Heat-bath dynamics of sequences of 4 letters with forbidden neighbours

Each site of an infinite chain holds one of a, b, c, d. There may be no string cb, db or dc. All allowed configurations have equal weight. At rate 1 each site is redrawn given all the others. Bound the generator's gap Δ in equilibrium.

All bounds are rounded outwards (lower ones down, upper ones up). The percentage width comes from the printed bounds, as does the percentage after “at least”, which is rounded down.

Minus the generator is H = Σhᵢ, with projectors hᵢ = 1 − (conditional average over site i). In each context, with a dot for that site, the odds of a:b:c:d are
1:1:1:1 in a·a a·d b·a b·d
1:1:0:0 in a·b b·b
1:1:1:0 in a·c b·c
1:0:1:1 in c·a c·d
1:0:1:0 in c·c
1:0:0:1 in d·a d·d
Elsewhere its value is forced.
The moves connect all fillings of 2 or more sites, so only constants are invariant.

Path coupling gives Δ ≥ κ if a one-site difference between two copies always heals faster, by κ, than it spreads. The same update rule extends to forbidden configurations, so the copies may pass through those. The difference heals at rate 1, and spreads at the total variation by which it shifts a neighbour's law. When the site beyond is a, b, c, d, that is:
difference | left | right | worst total
a/b | 1/2, 1/2, 2/3, 1/2 | 0, 0, 0, 0 | 2/3
a/c | 1/4, 1/4, 1/3, 1/2 | 1/4, 1/2, 1/3, 1/4 | 1
a/d | 0, 0, 0, 0 | 1/2, 1/2, 2/3, 1/2 | 2/3
b/c | 1/3, 1/3, 1/2, 0 | 1/4, 1/2, 1/3, 1/4 | 1
b/d | 1/2, 1/2, 2/3, 1/2 | 1/2, 1/2, 2/3, 1/2 | 4/3
c/d | 1/4, 1/4, 1/3, 1/2 | 1/3, 0, 1/2, 1/3 | 1
So κ = 1 − 4/3 = −1/3, which fails.

H² is H plus anticommutators, and only nearby ones can be negative. They obey {hᵢ,hⱼ} ≥ −c(hᵢ + hⱼ), with c the largest canonical correlation below 1 between the two sites, given the rest. The leading cases, one for each nonzero value:
context | joint weights | c²
a··a | [[1,1,1,1], [1,1,1,1], [1,0,1,1], [1,0,0,1]] | 144x² − 28x + 1 = 0, x = (7 + √13)/72
a··b | [[1,1,0,0], [1,1,0,0], [1,0,0,0], [1,0,0,0]] | 1/4
a··c | [[1,1,1,0], [1,1,1,0], [1,0,1,0], [1,0,0,0]] | 72x² − 19x + 1 = 0, x = (19 + √73)/144
c··b | [[1,1,0,0], [0,0,0,0], [1,0,0,0], [1,0,0,0]] | 1/3
So c ≤ 0.578: H² ≥ (1 − 2c)H has coefficient −0.156 and fails.

The transfer matrix on a, b, c, d is [[1,1,1,1], [1,1,1,1], [1,0,1,1], [1,0,0,1]]. From x(x³ − 4x² + 3x − 1) = 0 its top eigenvalue is 3.148, with left vector (1, 0.4656, 0.6823, 1) and right (1, 1, 0.6823, 0.4656). Unrounded, these give P(aa) = 0.13254, P(ab) = 0.13254, P(ac) = 0.09044, P(ad) = 0.06171, P(ba) = 0.06171, P(bb) = 0.06171, P(bc) = 0.04211, P(bd) = 0.02873, P(ca) = 0.09044, P(cc) = 0.06171, P(cd) = 0.04211, P(da) = 0.13254, P(dd) = 0.06171.

Upper bounds. A test function Σₓe^(ikx)uₓ gives Δ ≤ f/S, its Dirichlet form over its variance, per site. Below, [w] is 1 where the string w occurs and 0 elsewhere. For u = [b] − [d] at k = 0, f sums probability × rate × |change|² over one direction of each move that contributes: (b→a)a 0.06171 × 1/4 × 1; (b→a)b 0.06171 × 1/2 × 1; (b→a)c 0.04211 × 1/3 × 1; (b→a)d 0.02873 × 1/4 × 1; a(c→b)a 0.04211 × 1/4 × 1; a(c→b)c 0.02873 × 1/3 × 1; a(c→b)d 0.01960 × 1/4 × 1; a(d→a) 0.06171 × 1/4 × 1; a(d→b) 0.06171 × 1/4 × 4; a(d→c) 0.06171 × 1/4 × 1; b(c→b)a 0.01960 × 1/4 × 1; b(c→b)c 0.01338 × 1/3 × 1; b(c→b)d 0.009127 × 1/4 × 1; b(d→a) 0.02873 × 1/4 × 1; b(d→b) 0.02873 × 1/4 × 4; b(d→c) 0.02873 × 1/4 × 1; c(d→a) 0.04211 × 1/3 × 1; c(d→c) 0.04211 × 1/3 × 1; d(d→a) 0.06171 × 1/2 × 1. S is the Fourier sum of the covariances at all distances, and both come from unrounded values. The best few distinct bounds from each length of string, with k the best multiple of π/2 or π/3 for each u:
u | mean | covariance at distance 0, 1, … | k | S | f | Δ ≤
[a] | 0.417 | 0.243, −0.0415, −0.00566 | π | 0.315 | 0.195 | 0.620
[b] | 0.194 | 0.157, 0.0240, 0.00147 | 0 | 0.2063 | 0.1268 | 0.615
[b] − [c] | 0 | 0.389, 0.0813, 0.00956 | 0 | 0.569 | 0.334 | 0.587
[b] − [d] | 0 | 0.389, 0.0947, −0.000200 | 0 | 0.5694 | 0.2987 | 0.525
[ab] | 0.133 | 0.115, −0.0176, −0.00419 | π/3 | 0.1028 | 0.09629 | 0.937
[bb] | 0.0617 | 0.0579, 0.0158, 0.00242 | 0 | 0.0945 | 0.0907 | 0.960
Optimizing u on 2, 3, 4, 5 sites (9, 28, 88, 277 parameters, 0.3 s) gives Δ ≤ 0.4762, 0.4733, 0.4731, 0.4731 at k = 13π/48.

Lower bounds. Let εₘ be the least nonzero level of m consecutive terms with the worst fixed boundary. Terms more than 1 apart commute, so their products are ≥ 0, and ‖h‖ ≤ 1. Squaring the block and adding its translates, as Knabe did, then gives Δ ≥ (mεₘ − 1)/(m − 1). Gosset and Mozgunov's weights j(m + 1 − j) on the terms give (25/21)(ε₄ − 1/5) at m = 4. A semidefinite program also finds a γ for which H² − γH splits into positive m-term pieces and positive distant products, so Δ ≥ γ.
m | largest matrix | εₘ ≥ | that boundary | Knabe | Gosset–Mozgunov | unknowns in the program | γ | seconds
2 | 13 | 0.4226 | c…b | none | none | 41 | 0.426 | 0.05
3 | 41 | 0.4510 | c…b | 0.1765 | 0.209 | 546 | 0.4697 | 0.2
4 | 129 | 0.4533 | d…b | 0.271 | 0.301 | – | not run | 0.05

So 0.4697 ≤ Δ ≤ 0.4731, a width of 0.72% of the upper bound. The level ε₄ ≤ 0.4534, with 23, 27, 27, 23% of its energy on successive terms, lies at least 3.4% below Δ: the ends put it inside the bulk gap.